Weighted clusters for the SU(3) Heisenberg model on the square-octagon lattice with the diameters of its octagons, J = (1, 1, 1)

SU(3) spins, each with three colours, sit on the infinite square-octagon lattice with the diameters of its octagons. Its 2D cell has four sites (A1 to A4), and A4(0,−1) is A4 shifted by (0,−1) cells. Each cell's ten bonds form three symmetry classes:
class 1, J₁ = 1: A1–A2, A1–A3, A2–A4, A3–A4 (making squares)
class 2, J₂ = 1: A1–A4(0,−1), A2–A3(1,0) (making dimers)
class 3, J₃ = 1: A1–A4(1,−1), A1–A4(−1,−1), A2–A3(1,1), A2–A3(1,−1) (diameters, making chains)
H = Σ J Pᵢⱼ counts each bond once. Pᵢⱼ swaps two sites' colours. Bound the ground-state energy per site, e.

Bounds are rounded outwards (lower ones down, upper ones up), and a tiny safety margin can shift even round values. Gaps and percentages come from the printed numbers.

Let p₁, p₂, p₃ be the means of ⟨P⟩ over each class. Then e = p₁ + 0.5 p₂ + p₃. The contents of Young diagrams with at most three rows show 2p₁ + p₂ + 2p₃ ≥ −2 on a five-arm star (A1, A2, A3, A4(0,−1), A4(1,−1), A4(−1,−1)). Multiplying by 0.5 gives e ≥ −1.0000.

Any state bounds e from above. These repeat a unit along the given cell vectors, perhaps with commuting or disjoint gates on top, so that interval arithmetic can evaluate them on the infinite lattice.
optimized unit | repeated by | e ≤
eight unentangled spins | (1,0) (0,2) | 10⁻⁶
two 10-site and one 4-site cluster | (2,0) (0,3) | −0.3659
two 10-site and one 4-site cluster joined by six 3-site and three 2-site gates | (2,0) (0,3) | −0.4681

For Anderson's cluster bound, spread one cell's total couplings, 4 for p₁, 2 for p₂ and 4 for p₃, over the matching terms in a cluster, to make an operator W. Averaged over its symmetry copies, ⟨W⟩ = 4e in the ground state, so e ≥ λ/4 for its lowest eigenvalue λ. The weights can be tuned, and other terms added with weights that cancel over equivalent places, since neither changes that average. These are four of 28 clusters tried with tuned weights, each the best trade-off of bound and simplicity in its size range, except III, picked as a weaker contrast:
I, A1 with its five neighbours and one further site: A1, A4(0,−1), A2, A3, A4, A4(1,−1), A4(−1,−1)
II, A1 with its five neighbours and two further sites: A1, A4(0,−1), A2, A3, A4, A1(0,1), A4(1,−1), A4(−1,−1)
III, a square with four of its twelve neighbours: A1, A2, A3(1,−1), A4(1,−1), A1(1,0), A2(0,−1), A3(1,0), A4(0,−1)
IV, A1 with its five neighbours and five further sites: A1, A4(0,−1), A2, A3, A4, A4(1,−1), A4(−1,−1), A2(−1,−1), A3(1,−1), A1(1,0), A1(−1,0)

The table has certified lower bounds on e, with the number of free weights in brackets. The gap is from a row's best bound to the best trial state's energy, relative to 1.3014, that state's depth below the infinite-temperature energy 5/6.
cluster | sites | bonds by class | equal weights | tuned weights | added pair terms | added three-site terms | gap | seconds
I | 7 | 4+1+2 | −1.3652 | −1.0001 (1) | −1.0001 (2) | −1.0001 (4) | 41% | 0.2
II | 8 | 4+2+2 | −1.3880 | −1.0001 (2) | −1.0001 (5) | −0.9984 (12) | 41% | 0.6
III | 8 | 4+4+4 | −1.0979 | none free | none free | none free | 48% | 0.1
IV | 11 | 6+3+6 | −1.2002 | −0.9991 (5) | −0.9872 (14) | not run | 40% | 13
On IV, tuned weights close 27% of the gap from −1.2002 and added pair terms 1.6%. The 7 sites of I beat the 8 of III by 0.0978.

Number the sites of I from 1 to 7. Each row's terms share its weight evenly.
for | terms | equal weight | mean in a ground state of that W | tuned weight
p₁ | 1–3, 1–4 | 2 | 0.188 | 4
p₁ | 3–5, 4–5 | 2 | −0.971 | 0
p₂ | 1–2 | 2 | −0.649 | 2
p₃ | 1–6, 1–7 | 4 | −0.649 | 4
Equal weights let p₁ be −0.971 on 3–5 but 0.188 on the equivalent 1–3. Tuning gives these two terms the weights 0 and 2.0, and both means become −0.316 in a mixture of the tuned W's lowest states. For the Young diagrams [3,2,2], [3,3,1], [4,2,1], [5,1,1], [5,2], W's lowest levels are −4.0000, −4.0000, −4.0000, −4.0000, −2.0000, and no other sector goes below the least of them. With these rounded weights, interval Cholesky factorization proves W ≥ −4.0001, so e ≥ −1.0001.

The best lower bound is the table's entry for IV with added pair terms, whose certificate isn't printed. So −0.9872 ≤ e ≤ −0.4681, which is 0.4681 to 0.9872 below the unentangled state's 0.
uncertified mean | optimum of cluster IV | best trial state | difference × coefficient in e
p₁ | −0.3955 | −0.2032 | 0.1923
p₂ | −0.3486 | −0.3997 | −0.0256
p₃ | −0.4174 | −0.0651 | 0.3523
The last column adds up to 0.5190, which differs from cluster IV's gap of 0.5191 owing to rounding.

Retuning cluster I, without added terms, at other values of J₃ gives these bounds, beside its uncertified means:
J₃ | e ≥ | p₁ | p₂ | p₃
0.25 | −0.9467 | −0.49 | −0.98 | 0.12
0.5 | −0.9364 | −0.45 | −0.95 | −0.03
0.75 | −0.9572 | −0.40 | −0.91 | −0.13
1.25 | −1.1833 | −0.15 | −0.15 | −0.76
1.5 | −1.3802 | −0.11 | −0.11 | −0.81
2 | −1.8028 | −0.04 | −0.04 | −0.87
Used as a trial state at another J₃, the original ground state has energy e + (p₃)(J₃ − 1), which can't be below that row's bound. Since e ≤ −0.4681, J₃ = 0.25 gives p₃ ≤ (−0.9467 + 0.4681)/(−0.75) ≤ 0.639.